Ground-state bootstrap of two planar rotors with chiral coupling

The angles φⱼ have period 2π, and nⱼ = −i ∂/∂φⱼ has no cut-off. H = n₁² + n₂² + V, with
  V = −4 cos φ₁ − 4 cos φ₂ + 0.5 sin(φ₁ − φ₂) − cos 3φ₁ − cos 3φ₂.
Bound the ground energy E₀ on both sides.

Bounds, including derived ones, are rounded outwards (lower ones down, upper ones up). Gaps and growth factors come from the printed numbers, and keep two significant digits.

The ground state is invariant under (φ₁, φ₂) → (−φ₂, −φ₁). For an angle θ, write i[H, θ] = 2κm with [θ, m] = i, and V′ = i[m, V]. The stationarity of m sin tθ is the recursion 2κt⟨m cos tθ m⟩ = ⟨V′ sin tθ⟩ − ½κt³⟨cos tθ⟩. For instance, at t = 1:
  θ = 3φ₁: κ = 9, m = (1/3)n₁, V′ = (8 sin φ₁ + cos(φ₁ − φ₂) + 6 sin 3φ₁)/6
    ⟨m cos θ m⟩ = (6 + 8⟨cos 2φ₁⟩ − 54⟨cos 3φ₁⟩ + ⟨sin(2φ₁ + φ₂)⟩ − 8⟨cos 4φ₁⟩ + ⟨sin(4φ₁ − φ₂)⟩ − 6⟨cos 6φ₁⟩)/216
  θ = φ₁: κ = 1, m = n₁, V′ = 4 sin φ₁ + 0.5 cos(φ₁ − φ₂) + 3 sin 3φ₁
    ⟨m cos θ m⟩ = 1 − 0.25⟨cos φ₁⟩ + 0.125⟨sin φ₂⟩ − 0.25⟨cos 2φ₁⟩ + 0.125⟨sin(2φ₁ − φ₂)⟩ − 0.75⟨cos 4φ₁⟩
  θ = φ₁ − φ₂: κ = 2, m = 0.5n₁ − 0.5n₂, V′ = 2 sin φ₁ − 2 sin φ₂ + 0.5 cos(φ₁ − φ₂) + 1.5 sin 3φ₁ − 1.5 sin 3φ₂
    ⟨m cos θ m⟩ = (4⟨cos φ₁⟩ + 4⟨cos φ₂⟩ − 4⟨cos(φ₁ − φ₂)⟩ + 3⟨cos(2φ₁ + φ₂)⟩ − 4⟨cos(2φ₁ − φ₂)⟩ + 3⟨cos(φ₁ + 2φ₂)⟩ − 4⟨cos(φ₁ − 2φ₂)⟩ + ⟨sin(2φ₁ − 2φ₂)⟩ − 3⟨cos(4φ₁ − φ₂)⟩ − 3⟨cos(φ₁ − 4φ₂)⟩)/16

For a real periodic F, H is the local energy ε = (H exp F)/exp F plus a positive form in the operators ∂ⱼ − ∂ⱼF. Take
  F = 1.7 cos φ₁ + 1.7 cos φ₂ − 0.09 sin(φ₁ − φ₂) + 0.04 cos 3φ₁ + 0.04 cos 3φ₂
  ∂₁F = −1.7 sin φ₁ − 0.09 cos(φ₁ − φ₂) − 0.12 sin 3φ₁
  ∂₂F = −1.7 sin φ₂ + 0.09 cos(φ₁ − φ₂) − 0.12 sin 3φ₂
  ε = −2.9125 − 2.3 cos φ₁ + 0.153 sin φ₁ − 2.3 cos φ₂ − 0.153 sin φ₂ + 1.241 cos 2φ₁ + 0.32 sin(φ₁ − φ₂) + 1.241 cos 2φ₂ − 0.64 cos 3φ₁ − 0.0108 sin(2φ₁ + φ₂) − 0.153 sin(2φ₁ − φ₂) + 0.0108 sin(φ₁ + 2φ₂) − 0.153 sin(φ₁ − 2φ₂) − 0.64 cos 3φ₂ + 0.204 cos 4φ₁ − 0.0081 cos(2φ₁ − 2φ₂) + 0.204 cos 4φ₂ − 0.0108 sin(4φ₁ − φ₂) − 0.0108 sin(φ₁ − 4φ₂) + 0.0072 cos 6φ₁ + 0.0072 cos 6φ₂
A sum of squares proves ε ≥ −5.99, so E₀ ≥ −5.99.

At level L, an operator O combines products of up to L of V's exponentials, and of up to L − 1 with one nⱼ. Every state has ⟨O†O⟩ ≥ 0, and the ground state is stationary and has ⟨O†[H, O]⟩ ≥ 0 too. The least and greatest ⟨H⟩ that they allow bound E₀, by exactly checked semidefinite duals. The gap is from the lower bound to the best trial energy, relative to the zero-point energy, E₀ − min V ≈ 4.21.

L | operators | lower, from ⟨O†O⟩ alone | lower | upper | gap | seconds
1 | 13 | −6.10 | −6.04 | none | 0.056 | 0.1
2 | 73 | −5.80534 | −5.80478 | −5.783 | 4.5×10⁻⁵ | 9

Trial states give E₀ ≤ −5.80402 (a product state) and E₀ ≤ −5.80459 (all |nⱼ| ≤ 15). With constraints left out at level 2:

restriction | lower | distance from the best trial energy grows by
only multiples of one term's angle | −5.80522 | ×3.3
no product of two exponentials | −5.8121 | ×40
no new operator uses 3φ₁ or 3φ₂ | −5.8067 | ×11
no new operator uses φ₁ or φ₂ | −5.830 | ×130
no new operator uses φ₁ − φ₂ | −5.80481 | ×1.2

The constraints bound other means too. The last two columns are uncertified.

mean of | certified at level 2, with ⟨H⟩ ≤ the trial energy | an optimum of ⟨O†O⟩ ≥ 0 at level 1 | product state
sin(φ₁ − φ₂) | [−0.09960, −0.09948] | −0.10 | −0.097
cos 3φ₁ | [0.28683, 0.28698] | 0.35 | 0.29
cos φ₁ | [0.85645, 0.85676] | 0.86 | 0.86
n₁² | [0.8352, 0.8367] | 0.75 | 0.84
n₁n₂ | [−0.00422, −0.00393] | −0.0040 | 0 within 10⁻⁴
cos(φ₁ − φ₂) | [0.73118, 0.73172] | 0.72 | 0.73

O = −0.3 cos φ₁ − sin φ₁ + 0.3 cos φ₂ − sin φ₂ + 0.1 sin 3φ₁ + 0.1 sin 3φ₂ has zero mean, ⟨O[H, O]⟩ ≤ 1.325 and ⟨O²⟩ ≥ 0.395, so E₁ − E₀ ≤ 3.355 (diagonalization gives 3.129). The harmonic approximation min V + ½Σω, with min V ≈ −10.019 and ω ≈ 5.09, 5.10, gives −4.924, which is provably too high.